Young-diagram inequalities for the SU(3) sawtooth chain

For each n ∈ ℤ, the sites aₙ and bₙ have three states (colours), P swaps two sites, and

H = Σₙ [P(aₙ, bₙ) + P(bₙ, aₙ₊₁) − 2 P(aₙ, aₙ₊₁)].

Bound the ground-state energy per cell, e, in exact rationals.

Bounds and percentage ranges are rounded outwards (lower ends down, upper ends up). The gap and percentages come from the printed bounds.

Averaged over n, let x = ⟨P(aₙ, bₙ) + P(bₙ, aₙ₊₁)⟩/2 and y = ⟨P(aₙ, aₙ₊₁)⟩, so that e = 2x − 2y. A block here is two groups of sites, with one coupling inside each and one between them. The sum P(A) of all swaps in a group equals Σ(column − row) over the boxes of its Young diagram, which has at most three rows and is written by row lengths. The swaps across are P(A; B) = P(A ∪ B) − P(A) − P(B), and α⊗β → γ gives the diagrams of A, B and A ∪ B. A block's lowest level, averaged over its images under the lattice's symmetries, is a linear inequality on the means, and a linear program combines these.

Single bonds give x ≥ −1 and y ≤ 1, so e ≥ −2 − 2 = −4.

Blocks of three sites:
- 2P(a₁, a₂; b₁) − P(a₁, a₂) is least for [11]⊗[1] → [111], at 2(−3 + 1) − (−1) = −3, tied with [2]⊗[1] → [21], so 4x − y ≥ −3 (the last optimum had −5).
Then e = (1/2)(4x − y) − (3/2)y ≥ −3/2 − 3/2 = −3. An optimal point is x = −1/2, y = 1. Such blocks of four, five or six gain nothing in x and y alone.

All two-group blocks of up to six among seven consecutive sites (ordered a₁, b₁, a₂, …), with 9 unknowns, stay at −3.

From above, take products of antisymmetrized blocks. A swap is −1 inside one, and between blocks its mean is the chance of equal colours. Periods of 1, 2, 3 and 4 cells were searched.
- Single sites, repeated every cell: give colour 1 to a₁ and colour 2 to b₁. Then x = 0 and y = 1, so e ≤ −2.
- Pairs: nothing lower was found.
- Up to three sites: nothing lower was found.

Numerically, weighted clusters of 9 sites certify e ≥ −2.766 (3 s), and a matrix-product state of bond dimension 32 certifies e ≤ −2.712 (1 s). The gap between the rational bounds −3 and −2 is 1.00, about 37% of |e| ≈ 2.712. By the numerical bounds, the rational lower bound's own error is 23 to 29% of that gap.

The matrix-product state has x = −0.454 and y = 0.902 (uncertified). Its excess over −3 is the sum of each inequality's slack times its multiplier:

inequality | slack | multiplier | product
4x − y ≥ −3 | 0.282 | 1/2 | 0.141
y ≤ 1 | 0.098 | 3/2 | 0.147

These products, from the rounded means, add up to 0.288.

With coupling J on the y bonds, e = 2x + Jy. Other blocks then matter too:
- P(a₁, b₁, b₂, a₃; a₂) is least for [22]⊗[1] → [221], at −2 − 0 = −2, tied with [31]⊗[1] → [311], so x + y ≥ −1.

J | optimal x, y | e ≥
−4 to −1/2 | −1/2, 1 | −1 + J
−1/2 to 0 | −4/5, −1/5 | −8/5 − (1/5)J